Relaxation rate of a facilitated spin chain with a softened constraint

In equilibrium the sites of an infinite chain independently hold 0 or 1, with probabilities 2/3 and 1/3. Site i is redrawn at rate 1 if at least one of the sets {i − 1, i + 1}, {i − 1, i + 2}, {i − 1, i + 3} and {i + 2, i + 3} holds only 1's, and at rate 1/10 otherwise. Bound the generator's gap Δ.

All bounds are rounded outwards (lower ones down, upper ones up). The percentage width comes from the printed bounds, as does the percentage after “at least”, which is rounded down.

Minus the generator is H = Σhᵢ, where hᵢ = g(1 − average over site i), and the rate g depends on the context, which is written with a dot for that site. Comparison with independent sites gives Δ ≥ 1/10.

On 2 free sites (in parentheses) between fixed ones, the slowest blocks of H are
0(00,01,10,11)000: [[2,−1,−1,0], [−2,3,0,−1], [−2,0,3,−1], [0,−2,−2,4]]/30, eigenvalues 0, 1/10 (×2), 1/5
0(00,01,10,11)001 (and 4 more with this spectrum): [[2,−1,−1,0], [−2,3,0,−1], [−2,0,12,−10], [0,−2,−20,22]]/30, characteristic polynomial x(10x − 1)(50x² − 60x + 7), eigenvalues 0, 1/10, (6 − √22)/10, (6 + √22)/10
0(00,01,10,11)011: [[11,−10,−1,0], [−20,21,0,−1], [−2,0,12,−10], [0,−2,−20,22]]/30, eigenvalues 0, 1/10, 1, 11/10
0(00,01,10,11)110 (and 4 more with this spectrum): [[11,−1,−10,0], [−2,12,0,−10], [−20,0,30,−10], [0,−20,−20,40]]/30, characteristic polynomial x(x − 1)(10x² − 21x + 5), eigenvalues 0, (21 − √241)/20, 1, (21 + √241)/20
1(00,01,10,11)001: [[2,−1,−1,0], [−2,12,0,−10], [−2,0,12,−10], [0,−20,−20,40]]/30, characteristic polynomial x(5x − 2)(5x² − 9x + 1), eigenvalues 0, (9 − √61)/10, 2/5, (9 + √61)/10

On 3 free sites, the slowest blocks of H are
0(000,001,010,011,100,101,110,111)000: [[3,−1,−1,0,−1,0,0,0], [−2,4,0,−1,0,−1,0,0], [−2,0,4,−1,0,0,−1,0], [0,−2,−2,5,0,0,0,−1], [−2,0,0,0,4,−1,−1,0], [0,−2,0,0,−2,14,0,−10], [0,0,−2,0,−2,0,5,−1], [0,0,0,−2,0,−20,−2,24]]/30, characteristic polynomial x(10x − 1)²(5x − 1)²(250x³ − 375x² + 110x − 8), eigenvalues 0, 1/10 (×2), 0.113, 1/5 (×2), 0.249, …
0(000,001,010,011,100,101,110,111)001: [[3,−1,−1,0,−1,0,0,0], [−2,4,0,−1,0,−1,0,0], [−2,0,13,−10,0,0,−1,0], [0,−2,−20,23,0,0,0,−1], [−2,0,0,0,4,−1,−1,0], [0,−2,0,0,−2,14,0,−10], [0,0,−2,0,−2,0,14,−10], [0,0,0,−2,0,−20,−20,42]]/30, eigenvalues 0, 1/10, 0.113, 0.145, 0.220, …

Upper bounds. A test function Σₓe^(ikx)uₓ gives Δ ≤ f/S, its Dirichlet form over its variance, per site. Below, [w] is 1 where the string w occurs and 0 elsewhere. For u = [0000] at k = 0, f sums probability × rate × |change|² over one direction of each move that contributes: 000(1→0)000 64/2187 × 1/15 × 16; 000(1→0)001 32/2187 × 1/15 × 9; 000(1→0)010 32/2187 × 1/15 × 4; 000(1→0)011 16/2187 × 2/3 × 4; 000(1→0)10 16/729 × 1/15 × 1; 000(1→0)110 16/2187 × 1/15 × 1; 000(1→0)111 8/2187 × 2/3 × 1; 100(1→0)000 32/2187 × 1/15 × 9; 100(1→0)001 16/2187 × 1/15 × 4; 100(1→0)010 16/2187 × 1/15 × 1; 100(1→0)011 8/2187 × 2/3 × 1; 10(1→0)000 16/729 × 1/15 × 4; 10(1→0)001 8/729 × 1/15 × 1; 1(1→0)000 8/243 × 1/15 × 1. S is the Fourier sum of the covariances at all distances, and both come from unrounded values. The best few distinct bounds from each length of string, with k the best multiple of π/2 or π/3 for each u:
u | mean | covariance at distance 0, 1, … | k | S | f | Δ ≤
[0] | 2/3 | 2/9 | 0 | 2/9 | 34/405 | 17/45
[00] | 4/9 | 20/81, 8/81 | 0 | 4/9 | 16/135 | 4/15
[01] | 2/9 | 14/81, −4/81 | π | 22/81 | 34/405 | 17/55
[000] | 8/27 | 152/729, 80/729, 32/729 | 0 | 376/729 | 392/3645 | 49/235
[100] | 4/27 | 92/729, −16/729, −16/729 | π/2 | 124/729 | 232/3645 | 58/155
[0000] | 16/81 | 1040/6561, 608/6561, 320/6561, 128/6561 | 0 | 3152/6561 | 592/6561 | 37/197
[00000] | 32/243 | 0.114, 0.0704, 0.0412, 0.0217, … | 0 | 0.398 | 0.0786 | 0.198
[000000] | 64/729 | 0.0801, 0.0508, 0.0313, 0.0183, … | 0 | 0.308 | 0.0655 | 0.213
Optimizing u on 2, 3, 7, 9 sites (2, 4, 64, 256 parameters, 0.5 s) gives Δ ≤ 4/15, 0.205, 0.1577, 0.1568 at k = 0.

Lower bounds. Let εₘ be the least nonzero level of m consecutive terms with the worst fixed boundary. Terms more than 3 apart commute, so their products are ≥ 0, and ‖h‖ ≤ 1. Squaring the block and adding its translates, as Knabe did, then gives Δ ≥ (mεₘ − 3²)/(m − 3), which no length below makes positive. More flexibly, a semidefinite program makes Σᵢⱼhᵢhⱼ/(m − |i − j|) − γΣhᵢ/m + Y⊗1 − 1⊗Y ≥ 0 on the block, where Y acts on the excited states of m − 1 terms, within each class of strings that they connect. Over all translates Y cancels and only distant products are missing, so H² ≥ γH and Δ ≥ γ.
m | largest matrix | εₘ ≥ | that boundary | unknowns in Y | γ | seconds
4 | 16 | 1/10 | 0…000 | 448 | 0.0592 | 0.2
5 | 32 | 1/10 | 0…000 | 1920 | 0.128 | 2
6 | 64 | 1/10 | 0…000 | 7936 | 0.1515 | 94
7 | 128 | 0.099999 | 0…000 | – | not run | 0.1
8 | 256 | 0.099999 | 0…000 | – | not run | 0.5

What mattered at m = 5. Each version of that inequality is limited by a worst block state (uncertified), whose products at distance 0, 1, … add up to about the best γ, in units of its energy. With Y = 0 it has 79, <1, 3, 18, <1% of its energy on successive terms, whereas Y forces equal shares.
version | % of its energy in the leading contexts | products by distance | γ
Y = 0 | 0·011: 19, 0·010: 15, 0·000: 13, 1·001: 13, the rest: 40 | 0.521, 0.058, −0.062, −0.730, 0.002 | none
no products beyond distance 3 | 0·000: 31, 0·001: 11, 1·000: 10, 0·011: 9, the rest: 39 | 0.3747, −0.0475, −0.0400, −0.1876 | 0.0996
full | 0·000: 40, 0·001: 12, 1·000: 9, 0·010: 8, the rest: 31 | 0.308, −0.022, −0.036, −0.135, 0.015 | 0.128

So 0.1515 ≤ Δ ≤ 0.1568, a width of 3.4% of the upper bound. The level ε₈ ≤ 0.100001, with ≈0, ≈0, ≈0, ≈0, ≈0, ≈0, ≈0, 100% of its energy on successive terms (averaged over its degenerate states), lies at least 33% below Δ: the ends put it inside the bulk gap.